Raising a lower bound a few Pauli strings at a time: one empty orbital and three lone pairs of alanine with its C4–O5 bond stretched to 3.10 Å

Alanine (C₃H₇NO₂, SMILES CC(N)C(=O)O, with its heavy atoms numbered from the left), with its C4–O5 bond stretched from 1.20 to 3.10 Å. We keep 6 electrons in 4 localized RHF/6-31G orbitals, and freeze the other 42. Filled in the mean field: 1 = s(O5), 2 = p(O5), 3 = p′(O5). Empty: 4 = p′′(O5).

With 3 up and 3 down electrons there are 16 determinants, which fit in 4 qubits. Qubits 1 and 2 say which orbital has no up electron, as 00, 10, 01 or 11 for orbitals 1 to 4, and qubits 3 and 4 say which has no down electron. In Pauli strings, with rounded coefficients in millihartree and without its constant or any very small terms, H is defined as the average of this sum and its image under the exchange of qubits 1 ↔ 3 and 2 ↔ 4:
364 Z1 + 364 Z2 − 3 X1X2 + 3 Y1Y2 + 354 Z1Z2 + 49 X1X3 + 14 Z1Z3 − 13 Z1Z4 + 49 X2X4 + 14 Z2Z4 + 59 X1Z2X3 − 12 Z1Z2Z3 + 59 Z1X2X4 − 12 Z1Z2Z4 + 49 X1X2X3X4 − 57 Y1Y2X3X4 + 49 X1Z2X3Z4 + 49 Y1Y2Y3Y4 + 49 Z1X2Z3X4 + 13 Z1Z2Z3Z4

E₀ is the lowest eigenvalue of this H. Its energy is linear in the moments, the expectation values of Pauli strings. As H is real, we can take the state to be real, so that strings with an odd number of Y's have moment zero. We also average the state over the exchange, so that a string and its image have the same moment. Minimizing ⟨H⟩ over all values of the moments that meet a chosen set of necessary conditions is a semidefinite program, and gives a lower bound (the moment or sum-of-squares hierarchy, or bootstrap).

The conditions that we impose are:
- Box bounds: every moment is within ±1.
- The square O†O has ⟨O†O⟩ ≥ 0 for every real combination O of the operators in a chosen basis, so that their moment matrix ⟨A†B⟩ is positive semidefinite. The basis can hold 1 and any string on one or two qubits, times i if it has an odd number of Y's. Products follow from X² = Y² = Z² = 1, XY = iZ, YZ = iX and ZX = iY. A moment enters the program when it first appears in H or in a condition, so a larger basis can bring new unknowns. So we test a candidate on the known part of its matrix, leaving out the operators whose products with it are new moments.

This H is small enough to diagonalize, so we do that first. To make a trial state, we take the main kets of the exact lowest state, and optimize and round their amplitudes. This trial state, which we don't normalize, gives an upper bound. Its kets give the qubits in order, with Z = 1 on 0 and Z = −1 on 1.
ψ = 10|1110⟩ − 10|1011⟩
Its energy is U ≈ −428.000, and its correlation energy, counted from its first ket, is 39. By the gap we mean U minus the lower bound, and by a gain or loss a rise or fall of the lower bound. We also use E₀ to judge our progress and decide when to stop.

We start with these operators in the basis:
Basis: 1
The bound is then −1635.

At each step we look for single operators or small groups that would rule out the current minimizer, and shortlist them, mainly by cheap estimates that use ψ. We try each candidate by solving again, and keep the one that raises the bound most per operator. Those that we show or work through are picked afterwards: the winner, and a sample that favours large gains and violations. Choices are made before rounding, and ties or very near ties are broken arbitrarily. Gains, losses and computed bounds follow from the rounded gaps, so a very small gain or loss shows as zero. Moments, matrix entries, weights and other diagnostics are each rounded from unrounded values, so they can disagree in the last digits, or show as zero when small. Numbers are computed in floating point unless they are called proved. Proved bounds are rounded outwards, and the windows between them come from the printed numbers, as do percentages. By the minimizer we mean the optimal moments, taken near their analytic centre if they aren't unique.

The dual solution is a certificate: it writes ⟨H⟩ as the bound plus nonnegative terms, such as weighted squares. A term's slack is its value in ψ, so the slacks add up to the gap and show where the bound, or ψ, falls short. In a tight certificate, an operator's square can therefore have a large weight only if the operator nearly annihilates ψ. A certificate's split into squares isn't unique, so squares that we quote in different places can come from different splits. In tables, O combines the new operators, and perhaps some already in the basis, so that its square has a negative average at the minimizer.

Step 1. The gap is 1207. We try 22 candidates, and show 7.
The off-diagonal moments that lower the minimizer's energy most, relative to ψ, are ⟨Z1X2X4⟩ = −1 (1.00 in ψ; coefficient 59 in ⟨H⟩, counting every term with this moment), ⟨X1Z2X3⟩ = −1 (0.00 in ψ; coefficient 59 in ⟨H⟩) and ⟨Y1Y2X3X4⟩ = 1 (0.00 in ψ; coefficient −57 in ⟨H⟩).
add | O | ⟨O†O⟩ | in ψ | gain
Z1, Z2 | Z1 + Z2 + 1 | −3.0 | 1.0 | 541
Z1, Z2, X1X3 | Z2 + 0.8 Z1 + 0.8 X1X3 + 1 | −5.1 | 1.7 | 635
Z2, Z4, X1X3 | Z2 + Z4 + X1X3 + 1 | −8.0 | 2.0 | 126
Z2, Z1Z2 | Z2 + Z1Z2 + 1 | −3.0 | 1.0 | 541
Z2, X1X3 | Z2 + X1X3 + 1 | −3.0 | 3.0 | 98
Z3, Z3Z4 | Z3 + Z3Z4 + 1 | −3.0 | 1.0 | 541
Z4, Z3Z4 | Z4 + Z3Z4 + 1 | −3.0 | 1.0 | 541
We keep Z1 and Z2. To see why Z1 and the constant go together, note that Z1|1110⟩ = −|1110⟩. So this ket of ψ is annihilated by Z1 + 1. Its square averages to 0 in ψ, against 1.0 for Z1 alone. The new certificate has Z1 in the square of Z1 + Z2 + 1.03, with weight 177.

Step 2. The gap is 666. We try 22 candidates, and show 10.
Terms with most slack, taking at most one from each block: the square of Z1 + Z2 + 1.03 with weight 177 has 177; 59(1 + ⟨Z1X2X4⟩) has 118.
(a) The minimizer has ⟨Z2⟩ = −0.51 (0.00 in ψ), ⟨Z1Z2⟩ = −0.47 (0.00 in ψ) and ⟨Z1⟩ = −0.51. For O = Z1 + Z2 + Z1Z2 + 1,
⟨O†O⟩ = 4 + 4⟨Z1Z2⟩ + 4⟨Z2⟩ + 4⟨Z1⟩ = 4.00 − 1.88 − 2.04 − 2.04 = −1.96, against 0 in ψ.
Adding Z1Z2 gains 167.
(b) The minimizer has ⟨Z1X2X4⟩ = −1 (1.00 in ψ; coefficient 59 in ⟨H⟩) and ⟨X2X4⟩ = −1. For O = X2X4 + 0.8 Z1 + 0.8,
⟨O†O⟩ = 2.28 + 1.6⟨Z1X2X4⟩ + 1.6⟨X2X4⟩ + 1.28⟨Z1⟩ = 2.28 − 1.60 − 1.60 − 0.65 = −1.57, against 1.0 in ψ.
Adding X2X4 would constrain ⟨Z1X2X4⟩, whose box-bound term has slack 118. It gains 94.
Gains from other candidates: Z3 → 6; Z4, X1X3 and Z2Z4 → 148; iY1X2 → 6; X1X3 → 94; X1X3, Z1Z4 and X2X4 → 232; iY1X3 → 45; Z1Z4 → 18; Z3Z4 → 18.
We keep Z1Z2. Note that Z1Z2|1110⟩ = −Z2|1110⟩. So this ket of ψ is annihilated by Z1Z2 + Z2. Its square averages to 0 in ψ, against 1.0 for Z1Z2 alone. The new certificate has Z1Z2 in the square of Z1Z2 + 0.99 Z1 + 0.99 Z2 + 0.98, with weight 91.

Step 3. The gap is 499. We try 22 candidates, and show 9.
Terms with most slack: 59(1 + ⟨Z1X2X4⟩) has 118; 59(1 + ⟨X1Z2X3⟩) has 59.
Off the diagonal, the energy is lowered most by ⟨Z1X2X4⟩ = −1 (1.00 in ψ; coefficient 59 in ⟨H⟩), ⟨X1Z2X3⟩ = −1 (0.00 in ψ; coefficient 59 in ⟨H⟩), ⟨Y1Y2X3X4⟩ = 1 (0.00 in ψ; coefficient −57 in ⟨H⟩) and ⟨X1X3⟩ = −1 (0.00 in ψ; coefficient 49 in ⟨H⟩).
The minimizer has ⟨Z1X2X4⟩ = −1 (1.00 in ψ; coefficient 59 in ⟨H⟩), ⟨Z1⟩ = −1 and ⟨X2X4⟩ = −1. For O = Z1 + X2X4 + 1,
⟨O†O⟩ = 3 + 2⟨Z1X2X4⟩ + 2⟨Z1⟩ + 2⟨X2X4⟩ = 3.00 − 2.00 − 2.00 − 2.00 = −3.00, against 1.0 in ψ.
Adding X2X4 would constrain ⟨Z1X2X4⟩, whose box-bound term has slack 118. It gains 102.
Other candidates:
add | O | ⟨O†O⟩ | in ψ | gain
Z3 | Z1 + Z3 + 1 | −3.0 | 1.0 | 20
Y1Y2 | Z1 + Y1Y2 + 1.4 | −1.6 | 1.2 | 6
X1X3, X2X4 | X1X3 + X2X4 + 1 | −3.0 | 1.0 | 216
iY1X3 | Z1 + Z1Z2 + iY1X3 | −3.0 | 3.0 | 102
Z1Z3 | Z1 + Z1Z3 + 1 | −3.0 | 1.0 | 20
Z1Z3, Z2Z3 | Z1 + Z1Z3 − Z2Z3 + 1 | −8.0 | 2.0 | 23
iY2X4 | Z2 + Z1Z2 + iY2X4 | −3.0 | 1.0 | 102
Z2Z4 | Z2 + Z2Z4 + 1 | −3.0 | 1.0 | 20
We keep X1X3 and X2X4. The new certificate has X1X3 in the square of Z1Z2 + 0.86 Z1 + 0.86 Z2 + 0.56 X1X3 + …, with weight 62, and its cross terms with X1X3 supply all of the coefficient 59 of ⟨X1Z2X3⟩ in ⟨H⟩.

Step 4. The gap is 283.0. We try 22 candidates, and show 9.
Terms with most slack: 57(1 − ⟨Y1Y2X3X4⟩) has 57; the square of Z1Z2 + 0.86 Z1 + 0.83 Z2 + 0.69 + … with weight 62 has 53.
Off the diagonal, the energy is lowered most by ⟨Z1X2X4⟩ = 0 (1.00 in ψ; coefficient 59 in ⟨H⟩), ⟨Y1Y2X3X4⟩ = 1 (0.00 in ψ; coefficient −57 in ⟨H⟩), ⟨X1X2X3X4⟩ = −1 (0.00 in ψ; coefficient 49 in ⟨H⟩) and ⟨X1Z2X3Z4⟩ = −1 (0.00 in ψ; coefficient 49 in ⟨H⟩).
The minimizer has ⟨Z2⟩ = −1 (0.00 in ψ), ⟨Z1Z4⟩ = 1 (0.00 in ψ) and ⟨Z1Z2Z4⟩ = 1. For O = Z2 − Z1Z4 + 1,
⟨O†O⟩ = 3 − 2⟨Z1Z2Z4⟩ + 2⟨Z2⟩ − 2⟨Z1Z4⟩ = 3.00 − 2.00 − 2.00 − 2.00 = −3.00, against 1.0 in ψ.
Adding Z1Z4 would constrain ⟨Z1Z4⟩ and ⟨Z2⟩, whose box-bound terms have slack 13 + 3 = 16. It gains 20.5.
Other candidates:
add | O | ⟨O†O⟩ | in ψ | gain
Z3, Z1Z3 | Z1 + Z3 + Z1Z3 + 1 | −8.0 | 0 | 40.6
Z4 | Z2 + Z4 + 1 | −3.0 | 1.0 | 20.1
iX1Y2 | Z1 − 0.7 iX1Y2 + 0.7 | −0.82 | 0.58 | 6.0
iX1Y3 | X1X3 − 0.7 iX1Y3 + 0.7 X2X4 | −0.82 | 0.58 | 7.6
iY1X3 | X1X3 − 0.7 iY1X3 + 0.7 X2X4 | −0.82 | 0.58 | 7.8
Z1Z3 | Z1 + Z1Z3 + 1 | −3.0 | 1.0 | 39.0
iY2X4 | X2X4 + 0.7 X1X3 − 0.7 iY2X4 | −0.82 | 2.0 | 7.8
Z2Z4 | Z2 + Z2Z4 + 1 | −3.0 | 1.0 | 39.0
We keep Z1Z3. Note that Z1Z3|1011⟩ = X2X4|1110⟩. These kets have amplitudes −10 and 10 in ψ, so they cancel in Z1Z3 + X2X4. Its square averages to 0 in ψ, against 1.0 for Z1Z3 alone. The new certificate has Z1Z3 in the square of Z1Z3 + 0.86 X2X4 − 0.23 Z1Z2 + 0.25 + …, with weight 29, and its cross terms with Z1Z3 supply all of the coefficient 49 of ⟨Z1X2Z3X4⟩ in ⟨H⟩.

Step 5. The gap is 244.0. We try 24 candidates, and show 9.
The minimizer has ⟨Z1Z3⟩ = −0.46 (1.00 in ψ), ⟨Z1⟩ = −0.18 (−1.00 in ψ), ⟨Z2Z4⟩ = −1 and ⟨Z1Z2Z4⟩ = 1. For O = Z2 − 0.7 Z1Z4 − 0.7 Z3Z4 + 0.4 Z4,
⟨O†O⟩ = 2.14 − 2.8⟨Z1Z2Z4⟩ + 0.8⟨Z2Z4⟩ + 0.98⟨Z1Z3⟩ − 1.12⟨Z1⟩ = 2.14 − 2.80 − 0.80 − 0.45 + 0.20 = −1.71, against 0.64 in ψ.
Adding Z4, Z1Z4 and Z3Z4 gains 40.6, and separately they gain 14.0, 18.5 and 9.7.
Other candidates:
add | O | ⟨O†O⟩ | in ψ | gain
Z3 | Z1Z3 − 0.8 X1X3 + 0.5 Z1 + 0.5 Z3 + 0.7 | −0.25 | 1.1 | 1.6
Z4 | Z2 + Z4 + 1 | −3.0 | 1.0 | 14.0
Z4, Z2Z4 | Z2 + Z4 + Z2Z4 + 1 | −8.0 | 0 | 37.2
X1X2 | Z2 − X1X2 + 1.4 | −1.6 | 4.0 | 6.0
X2X3 | X1X3 − X2X3 + X2X4 | −3.0 | 3.0 | 3.0
iX2Y4 | X2X4 + 0.7 X1X3 − 0.7 iX2Y4 | −0.78 | 2.0 | 8.1
iY2X4 | X2X4 + 0.7 X1X3 − 0.7 iY2X4 | −0.78 | 2.0 | 9.2
Z2Z4 | Z2 + Z2Z4 + 1 | −3.0 | 1.0 | 33.7
We keep Z2Z4.

Step 6. The gap is 210.3. We try 24 candidates, and show 6.
Terms with most slack: the square of X1X3 + 0.69 Z2 + 0.55 X2X4 + 0.54 + … with weight 46 has 95; 57(1 − ⟨Y1Y2X3X4⟩) has 57.
Off the diagonal, the energy is lowered most by ⟨Z1X2X4⟩ = −0.07 (1.00 in ψ; coefficient 59 in ⟨H⟩), ⟨Y1Y2X3X4⟩ = 1 (0.00 in ψ; coefficient −57 in ⟨H⟩), ⟨Y1Y2Y3Y4⟩ = −1 (0.00 in ψ; coefficient 49 in ⟨H⟩) and ⟨X1X2X3X4⟩ = −0.99 (0.00 in ψ; coefficient 49 in ⟨H⟩).
The minimizer has ⟨Z1Z3⟩ = −0.28 (1.00 in ψ), ⟨Y1Y2⟩ = −1 (0.00 in ψ; coefficient 3 in ⟨H⟩), ⟨Z2Z4⟩ = −0.28 and ⟨Z1Z2Z3Z4⟩ = −0.84. For O = Y3Y4 + 0.9 Z1Z3 + 0.9 Z2Z4 + 1.2,
⟨O†O⟩ = 4.06 + 2.4⟨Y1Y2⟩ + 1.62⟨Z1Z2Z3Z4⟩ + 2.16⟨Z1Z3⟩ + 2.16⟨Z2Z4⟩ = 4.06 − 2.40 − 1.36 − 0.60 − 0.60 = −0.90, against 2.4 in ψ.
Adding Y3Y4 would bring in the new moments ⟨Y1Y2Z3⟩, ⟨Y1Y2Z4⟩ and ⟨Y1Y2Z3Z4⟩, and constrain ⟨Y1Y2⟩, whose box-bound term has slack 3. It gains 2.4.
Other candidates:
add | O | ⟨O†O⟩ | in ψ | gain
iX1Y3 | Z1 − 0.8 iX1Y3 + 0.6 Z2 + 0.3 | −0.24 | 1.5 | 7.4
Y1Y3, Y2Y4 | Y1Y3 + Y2Y4 + 1 | −2.5 | 1.0 | 38.3
X1X4, X2X3 | X1X3 − X1X4 − X2X3 + X2X4 | −7.9 | 4.0 | 3.0
X2X3 | X1X3 − X2X3 + X2X4 | −3.0 | 3.0 | 2.9
Y2Y4 | X2X4 − Y2Y4 − Z2Z4 − 1 | −0.93 | 0 | 7.6
We keep Y1Y3 and Y2Y4.

Step 7. The gap is 172.0. We try 24 candidates, and show 7.
(a) The minimizer has ⟨Y1Y2⟩ = −1 (0.00 in ψ; coefficient 3 in ⟨H⟩) and ⟨Y1Y2Y3Y4⟩ = −0.94 (0.00 in ψ; coefficient 49 in ⟨H⟩). For O = Y1Y3 + Y2Y3 + Y2Y4,
⟨O†O⟩ = 3 + 4⟨Y1Y2⟩ + 2⟨Y1Y2Y3Y4⟩ = 3.00 − 4.00 − 1.88 = −2.88, against 3.0 in ψ.
Adding Y2Y3 would bring in the new moments ⟨Y1Y4⟩ and ⟨Z1Y2Y3⟩. It gains 3.0.
(b) The minimizer has ⟨Z1Z2⟩ = −0.53 (0.00 in ψ), ⟨Z1Z2Z3⟩ = 0.48 (0.00 in ψ), ⟨Z1Z2Z4⟩ = 0.48 and ⟨Z1X2Z3X4⟩ = −0.78. For O = Z1Z3 − 0.7 Z2 + 0.7 Z1Z4 + 0.6 X2X4,
⟨O†O⟩ = 2.34 − 1.4⟨Z1Z2Z3⟩ + 1.4⟨Z1Z2⟩ + 1.2⟨Z1X2Z3X4⟩ − 0.98⟨Z1Z2Z4⟩ = 2.34 − 0.67 − 0.74 − 0.94 − 0.47 = −0.48, against 0.16 in ψ.
Adding Z1Z4 gains 10.2.
Gains from other candidates: Z3 → 8.3; X1X2, Y1Y2 and Y3Y4 → 28.2; iX1Y2 → 5.3; Y1Y2 → 6.0; Y1Y4 and Y2Y3 → 3.0.
We keep Z1Z4. Note that Z1Z4|1110⟩ = Z2|1110⟩. So this ket of ψ is annihilated by Z1Z4 − Z2. Its square averages to 0 in ψ, against 1.0 for Z1Z4 alone. The new certificate has Z1Z4 in the square of Z2 − 0.93 Z1Z3 + 0.79 Z1Z2 − 0.56 Z1Z4 + …, with weight 24.

Step 8. The gap is 161.8. We try 23 candidates, and show 6.
add | O | ⟨O†O⟩ | in ψ | gain
iX1Y2 | iX1Y2 − 0.8 Z1 − 0.8 Z2 | −1.3 | 2.3 | 5.5
iY1X3, iY2X4 | iY1X3 − 0.9 iY2X4 − 0.4 X1X3 + 0.4 Y1Y3 | −0.36 | 0.85 | 24.0
Y1Y4 | Y1Y3 + Y1Y4 + Y2Y4 | −2.8 | 3.0 | 2.8
Y1Y4, Y2Y3 | Y1Y3 + Y1Y4 + Y2Y3 + Y2Y4 | −7.5 | 4.0 | 3.0
Y3Y4 | Y3Y4 − 0.3 Z1Z4 + 1 | −0.079 | 2.1 | 0.4
Z3Z4 | X1X3 + Z2Z4 + 0.6 Z2 − 0.4 Z3Z4 + 0.3 X2X4 + 0.3 | −0.13 | 2.0 | 8.2
We keep iY1X3 and iY2X4. Note that iY1X3|1110⟩ = X1X3|1110⟩. So this ket of ψ is annihilated by iY1X3 − X1X3. Its square averages to 0 in ψ, against 1.0 for iY1X3 alone. The new certificate has iY1X3 in the square of iY1X3 − 0.95 iY2X4 − 0.59 Z2Z4 − 0.58 X1X3 + …, with weight 30, and its cross terms with iY1X3 supply all of the coefficient −57 of ⟨Y1Y2X3X4⟩ in ⟨H⟩.

Step 9. The gap is 137.8. We try 23 candidates, and show 6.
Terms with most slack: the square of X2X4 + 0.64 X1X3 + 0.63 Z1Z3 + 0.62 Z1 + … with weight 30 has 79.
Off the diagonal, the energy is lowered most by ⟨Z1X2X4⟩ = −0.08 (1.00 in ψ; coefficient 59 in ⟨H⟩), ⟨Y1Y2X3X4⟩ = 0.84 (0.00 in ψ; coefficient −57 in ⟨H⟩), ⟨Y1Y2Y3Y4⟩ = −0.89 (0.00 in ψ; coefficient 49 in ⟨H⟩) and ⟨X1X2X3X4⟩ = −0.65 (0.00 in ψ; coefficient 49 in ⟨H⟩).
Gains from some candidates: X1X2 and Y1Y2 → 6.0; Y1Y4 → 2.5; Y1Y4 and Y2Y3 → 2.9; Y2Y3 → 2.6; iX2Y4 → 5.6; Z3Z4 → 6.4.
A larger group can help where its members can't. So when progress is slow, we may also add many of a block's operators at once, and repeatedly drop those that the certificate needs least. Of the groups along the way that are small enough for one step (never over 14) and keep over 15% of the gain that the pruning starts with, we take the one that gains most per operator. Blocks that lack fewer than four operators are left out. A dash means that the operators added gain too little to be worth pruning, or that pruning left no such group. The pruning starts from only 40 of the missing operators.
missing operators | gain from all | group left by pruning | its gain | per operator
54 | 136.0 | X1X2, iX1Y2, iY1X2, Y1Y2, X3X4, Y3Y4 | 73.7 | 12.3
We keep X1X2, iX1Y2, iY1X2, Y1Y2, X3X4 and Y3Y4.

If a square averages to −v at the minimizer, forcing it up to zero should raise the bound by about kv²/2, where k is its stiffness. A new operator often gains more than that, since it allows other squares too. One extra solve gives the stiffness of every square: 1/k = gᵀ(∇²Φ)⁻¹g, where g is the gradient of that average with respect to the independent moments, and Φ = −μ Σ log det is the interior-point solver's barrier, summed over the blocks and scalar inequalities, at the central path's point with μ = gap/200. These estimates can be a poor guide, so we leave them out at steps where box bounds account for much of the gap, and out of a step's table, or its set of worked examples, if that has an estimate far above the gap.

Step 10. The gap is 64.1. We try 23 candidates, and show 8.
Terms with most slack: the square of X1X3 + 0.86 Z2Z4 + 0.75 Z2 + 0.69 + … with weight 26 has 42.
Off the diagonal, the energy is lowered most by ⟨Z1X2X4⟩ = −0.04 (1.00 in ψ; coefficient 59 in ⟨H⟩), ⟨X1Z2X3Z4⟩ = −0.78 (0.00 in ψ; coefficient 49 in ⟨H⟩), ⟨Y1Y2Y3Y4⟩ = −0.48 (0.00 in ψ; coefficient 49 in ⟨H⟩) and ⟨X1X2X3X4⟩ = −0.43 (0.00 in ψ; coefficient 49 in ⟨H⟩).
add | lowest eigenvector of the enlarged matrix | eigenvalue −v | eigenvector's square in ψ | k | kv²/2 | gain
Z3 | 0.5 Z3 − 0.4 Y2Y4 + 0.4 X2X4 − 0.3 iY2X4 + … | −0.25 | 0.044 | 180 | 5.6 | 7.5
Z4 | 0.5 Z2Z4 + 0.5 Z4 + 0.5 X1X3 − 0.2 iY1X3 + … | −0.25 | 0.25 | 390 | 12 | 10.6
X1X4 | 0.5 X1X2 − 0.5 Y1Y2 − 0.5 iY1X2 + 0.1 X1X4 + … | −0.020 | 0.081 | 9100 | 1.8 | 2.6
X1X4, iY1X4 | 0.5 X1X2 − 0.5 iY1X2 − 0.5 Y1Y2 − 0.4 iX1Y2 + … | −0.032 | 0.049 | 2800 | 1.4 | 3.1
iY1X4, Y1Y4 | 0.6 Y1Y2 + 0.5 iY1X2 − 0.4 X1X2 + 0.4 iX1Y2 + … | −0.014 | 0.10 | 6400 | 0.6 | 1.2
Y2Y3 | 0.6 Y1Y2 − 0.4 X1X2 + 0.4 iX1Y2 + 0.2 Y2Y3 + … | −0.019 | 0.064 | 4700 | 0.8 | 1.5
Z2Z3 | 0.5 Z2Z4 + 0.5 Z1Z4 + 0.5 Z2Z3 + 0.4 Z1Z3 + … | −0.23 | 0.14 | 180 | 4.8 | 5.7
Z3Z4 | 0.5 Z3Z4 + 0.4 iY2X4 + 0.3 Z1Z2 + 0.3 iY1X3 + … | −0.35 | 0.10 | 170 | 10 | 9.5
We keep Z4. The new certificate has Z4 in the square of Z2Z4 + 0.8 X1X3 + 0.77 Z4 − 0.6 Z1Z2 + …, with weight 19, and its cross terms with Z4 supply 24 of the coefficient 59 of ⟨X1Z2X3⟩ in ⟨H⟩.

Step 11. The gap is 53.5. We try 22 candidates, and show 8.
add | eigenvector | −v | in ψ | k | kv²/2 | gain
Z3 | 0.5 Z3 − 0.4 Y2Y4 − 0.4 iY2X4 − 0.3 Y1Y3 + … | −0.28 | 0.028 | 290 | 11 | 9.7
X1X4 | 0.5 X1X2 − 0.5 Y1Y2 − 0.4 iX1Y2 + 0.2 X1X4 + … | −0.026 | 0.088 | 5100 | 1.7 | 3.1
X1X4, X2X3 | 0.5 X1X2 − 0.4 iY1X2 − 0.4 Y1Y2 − 0.4 iX1Y2 + … | −0.093 | 0.036 | 670 | 2.9 | 8.5
iX1Y4 | 0.6 Y1Y2 − 0.5 X1X2 + 0.5 iY1X2 − 0.2 iX1Y4 + … | −0.021 | 0.071 | 4000 | 0.9 | 1.8
Y1Y4, Y2Y3 | 0.5 Y1Y4 + 0.5 Y2Y3 + 0.5 Y3Y4 + 0.4 Y1Y2 + … | −0.25 | 0.004 | 280 | 8.8 | 3.5
Z2Z3 | 0.5 Z1Z4 + 0.5 Z2Z3 + 0.4 Z2Z4 + 0.3 iY2X4 + … | −0.21 | 0.090 | 210 | 4.6 | 4.5
iX2Y4 | 0.5 Z1Z3 − 0.4 iX2Y4 − 0.4 Y2Y4 + 0.4 X2X4 + … | −0.11 | 0.15 | 460 | 2.8 | 3.5
Z3Z4 | 0.5 Z3Z4 + 0.4 iY2X4 − 0.3 Z1Z3 + 0.3 Y2Y4 + … | −0.30 | 0.028 | 210 | 9.5 | 8.0
We keep Z3. The new certificate has Z3 in the square of Z1Z2 + 0.89 Z2 − 0.86 Z3 − 0.51 X2X4 + …, with weight 13, and its cross terms with Z3 supply 12 of the coefficient 59 of ⟨Z1X2X4⟩ in ⟨H⟩.

Step 12. The gap is 43.8. We try 17 candidates, and show 7.
Terms with most slack: the square of X1X3 + 0.98 Z2Z4 + 0.68 X2X4 + 0.81 + … with weight 23 has 29.
add | eigenvector | −v | in ψ | k | kv²/2 | gain
X1X4, X2X3 | 0.5 X1X2 − 0.4 Y1Y2 − 0.4 iX1Y2 − 0.4 iY1X2 + … | −0.058 | 0.044 | 780 | 1.3 | 6.4
Y1Y4 | 0.4 Y1Y2 + 0.4 iX1Y2 − 0.4 X1X2 − 0.05 Y1Y4 + … | −0.0021 | 0.062 | 3200 | <0.1 | 0.2
X2X3 | 0.5 X1X2 − 0.5 Y1Y2 − 0.5 iY1X2 + 0.2 X2X3 + … | −0.021 | 0.042 | 5600 | 1.2 | 2.6
Z2Z3 | 0.5 Z1Z3 + 0.4 Z2Z4 + 0.4 Z1Z4 + 0.4 Z2Z3 + … | −0.084 | 0.20 | 360 | 1.3 | 2.5
iX2Y4 | 0.6 Z1Z3 + 0.5 X2X4 + 0.3 Z3 − 0.3 iX2Y4 + … | −0.042 | 0.0040 | 1400 | 1.2 | 1.6
iX3Y4, iY3X4 | 0.4 Y3Y4 + 0.4 Z1Z2 − 0.3 X3X4 + 0.3 iY3X4 + … | −0.0022 | 0.035 | 2100 | <0.1 | 0.0
Z3Z4 | 0.4 Z4 + 0.4 X1X3 + 0.3 Z3Z4 + 0.5 + … | −0.010 | 0.19 | 3000 | 0.2 | 0.5
We keep X1X4 and X2X3. The new certificate has X1X4 in the square of Y1Y2 − 0.97 X1X2 + 0.94 iY1X2 − 0.15 X1X4 + …, with weight 77, and its cross terms with X1X4 supply 22 of the coefficient 49 of ⟨X2X4⟩ in ⟨H⟩.

Step 13. The gap is 37.4. We try 19 candidates, and show 6.
add | eigenvector | −v | in ψ | k | kv²/2 | gain
iX1Y3 | 0.6 Z2Z4 + 0.5 X1X3 + 0.3 Z2 − 0.2 iX1Y3 + … | −0.028 | 0.18 | 2100 | 0.8 | 0.9
iX2Y3, Y2Y3 | 0.5 Y1Y2 + 0.5 iY1X2 − 0.5 X1X2 + 0.5 iX1Y2 + … | −0.012 | 0.013 | 620 | <0.1 | 0.2
iY2X3, Y2Y3 | 0.5 Y1Y2 + 0.5 iX1Y2 − 0.5 X1X2 + 0.5 iY1X2 + … | −0.0064 | 0.013 | 2700 | 0.1 | 0.2
Z2Z3 | 0.5 Z1Z3 + 0.5 Z2Z4 + 0.4 Z1Z4 + 0.4 Z2Z3 + … | −0.11 | 0.19 | 550 | 3.3 | 3.9
iX2Y4 | 0.6 Z1Z3 + 0.5 X2X4 + 0.3 Z3 − 0.3 iX2Y4 + … | −0.046 | 0.0057 | 1200 | 1.3 | 1.6
Z3Z4 | 0.5 Z2Z4 + 0.5 Z4 + 0.4 X1X3 + 0.3 Z3Z4 + … | −0.016 | 0.15 | 1500 | 0.2 | 0.3
We keep Z2Z3. The new certificate has Z2Z3 in the square of Z1Z3 + 0.96 X2X4 + 0.87 Z2Z4 + 0.44 Z2Z3 + …, with weight 17.

Step 14. The gap is 33.5. We try 13 candidates, and show 4.
Gains from some candidates: iX1Y3 → 1.3; iY1X4 → 0.1; iY2X3 → 0.1; iX2Y4 → 1.3.
We again add many operators at once and prune them. The pruning starts from only 40 of the missing operators.
missing operators | gain from all | group left by pruning | its gain | per operator
43 | 31.7 | X2, iY2, Z1X2, iZ1Y2, Z3X4 | 5.1 | 1.0
We keep iX1Y3.

Step 15. The gap is 32.2. We try 22 candidates, and show 6.
Terms with most slack: the square of Z2Z4 + 0.95 X1X3 + 0.67 X2X4 + 0.63 Z1Z3 + … with weight 21 has 23.
Gains from some candidates: iY1X4, Y1Y4 and Y2Y3 → 0.9; iY1X4 and iY2X3 → 0.6; iY1X4 and iY3X4 → 0.3; iY2X3 and iX3Y4 → 0.2; iX2Y4 → 0.6; iX3Y4 → 0.1.
We again add many operators at once and prune them. The pruning starts from only 40 of the missing operators.
missing operators | gain from all | group left by pruning | its gain | per operator
42 | 30.4 | X2, iY2, Z1X2, iZ1Y2, Z3X4 | 6.3 | 1.3
We keep X2, iY2, Z1X2, iZ1Y2 and Z3X4.

Steps 16 to 19, showing only what we keep:
step | gap | add | O | ⟨O†O⟩ | in ψ | gain
16 | 25.90 | Y1Y4 | (no short one found with round coefficients and a sizeable violation) | – | – | 0.98
17 | 24.92 | iZ1Y4 | Z1X2 − 0.8 iY2 − 0.8 iZ1Y2 + 0.7 X2 + 0.6 Z3X4 + 0.4 iZ1Y4 | −0.10 | 0.25 | 1.92
18 | 23.00 | X4 | Z1X2 + 0.9 X2 − 0.8 iY2 − 0.8 iZ1Y2 + 0.5 Z3X4 + 0.3 X4 | −0.041 | 0.010 | 1.62
19 | 21.38 | iX3Y4 | Y1Y2 + 0.9 iX1Y2 + 0.8 iY1X2 − 0.7 X1X2 + 0.5 Y3Y4 + 0.4 iX3Y4 | −0.048 | 0.030 | 1.07

Step 20. The gap is 20.31. We try 31 candidates, and show 6.
Terms with most slack: the square of Z2Z4 + 0.9 X1X3 + 0.49 Z4 − 0.35 iY1X3 + … with weight 27 has 12.
Gains from some candidates: iY4 → 0.17; iX1Y4 → 0.38; iX1Y4, iX2Y3 and Y2Y3 → 2.02; iX1Y4, iY2X3 and Y2Y3 → 1.79; Z1X4 → 0.42; Y2Y3 → 0.72.
We again try pruning whole blocks.
missing operators | gain from all | group left by pruning | its gain | per operator
33 | 18.56 | X1, iY1, X3, X1Z2, iY1Z2, Y2Y3, iX2Y4, X3Z4, iY3Z4 | 7.91 | 0.88
We keep X1, iY1, X3, X1Z2, iY1Z2, Y2Y3, iX2Y4, X3Z4 and iY3Z4.

At step 16 we also tried adding many operators at once and pruning them, but got no better small group. With 42 operators added, the bound is −440.40 and the gap is 12.40. We stop here to keep the program small.

Putting every allowed operator into the basis would leave a gap of 1.754.

To see which of the first 18 choices still matter, we take each out of the final basis in turn:
operators | gain when added | loss if removed now
Z1, Z2 | 541 | 3.88
Z1Z2 | 167 | 5.16
X1X3, X2X4 | 216 | 15.30
Z1Z3 | 39.0 | 7.85
Z2Z4 | 33.7 | 13.08
Y1Y3, Y2Y4 | 38.3 | 3.63
Z1Z4 | 10.2 | 0.89
iY1X3, iY2X4 | 24.0 | 2.54
X1X2, iX1Y2, iY1X2, Y1Y2, X3X4, Y3Y4 | 73.7 | 86.0
Z4 | 10.6 | 2.64
Z3 | 9.7 | 0.25
X1X4, X2X3 | 6.4 | 10.80
Z2Z3 | 3.9 | 1.16
iX1Y3 | 1.3 | 2.80
X2, iY2, Z1X2, iZ1Y2, Z3X4 | 6.3 | 10.34
Y1Y4 | 0.98 | 5.10
iZ1Y4 | 1.92 | 2.59
X4 | 1.62 | 2.82

A cheaper search takes the candidate with the highest score per operator at each step, without trying the others. Let −v be the lowest eigenvalue that the candidate's block would have at the minimizer, and s the average in ψ of that eigenvector's square. From the same start, each score picks up to 18 operators, and stops sooner if it finds no candidate that fits. These are its picks, and the gap after each:
By the violation v: Z2, Z4 and X1X3 → 1081; Z2Z4 → 1061; Z1 → 518; X2X4 → 407; Z1Z3 → 370; X1X4 and X2X3 → 367; Z1Z4 and Z2Z3 → 294.8; Z1Z2 → 176.4; Y1Y2 and Y3Y4 → 173.4; Y1Y4 and Y2Y3 → 137.3; X1X2 → 103.6; X3X4 → 87.6.
By the relative violation v/(v + s): Z1 and Z2 → 666; Z1Z2 → 499; Z3Z4 → 477; Z2Z4 → 465; Y2Y4 → 464; Z3 → 438; Z1Z3 → 436; X2X4 → 320; Z4 → 319; Z1Z4 → 318; X1X3 → 170.6; iX1Y2 → 164.7; Y1Y3 → 141.6; iY1X3 → 133.2; iY2X4 → 119.5; iX1Y3 → 115.9; Y3Y4 → 115.8.
By their product v²/(v + s): Z2, Z4 and X1X3 → 1081; Z1 and Z1Z2 → 378; Z1Z3 → 360; X2X4 → 230.0; Z2Z4 → 206.8; Z1Z4 and Z2Z3 → 179.3; X1X4 and X2X3 → 176.4; Y1Y2, Y1Y4 and Y3Y4 → 145.4; Y2Y3 → 137.3; X1X2 and X3X4 → 87.6.
The search above, which also added many operators at once and pruned them, left 64.1 after 18 operators.

The sum-of-squares certificate for the conditions that we chose, rounded to rational numbers and verified in exact arithmetic, proves E₀ ≥ −440.40. These are some of its main squares:
weight | operator | slack
40 | Y1Y2 − 0.91 X1X2 + 0.74 iY1X2 + 0.73 iX1Y2 + … | 3.3
39 | Z1X2 − 0.9 iY2 + 0.86 X2 − 0.84 iZ1Y2 + … | 1.1
25 | X1Z2 − 0.88 iY1Z2 + 0.81 X1 − 0.8 iY1 + … | 3.6
13 | Z2Z4 + 0.96 X1X3 − 0.57 iX1Y3 + 0.54 X2X4 + … | 2.5
4.1 | X2X4 + 0.94 Z1Z3 − 0.66 Z2 + 0.63 Y1Y3 + … | 0.9
1.8 | Y2Y4 + 0.98 Y1Y3 − 0.9 Z2 − 0.8 Z1 + … | 1.1

With the trial state, we have proved −440.40 ≤ E₀ ≤ −428.00, a window of 12.40, or 32% of ψ's correlation energy. Our earlier diagonalization gave E₀ ≈ −428.01, so the lower bound is off by 12.39 and the upper by 0.01.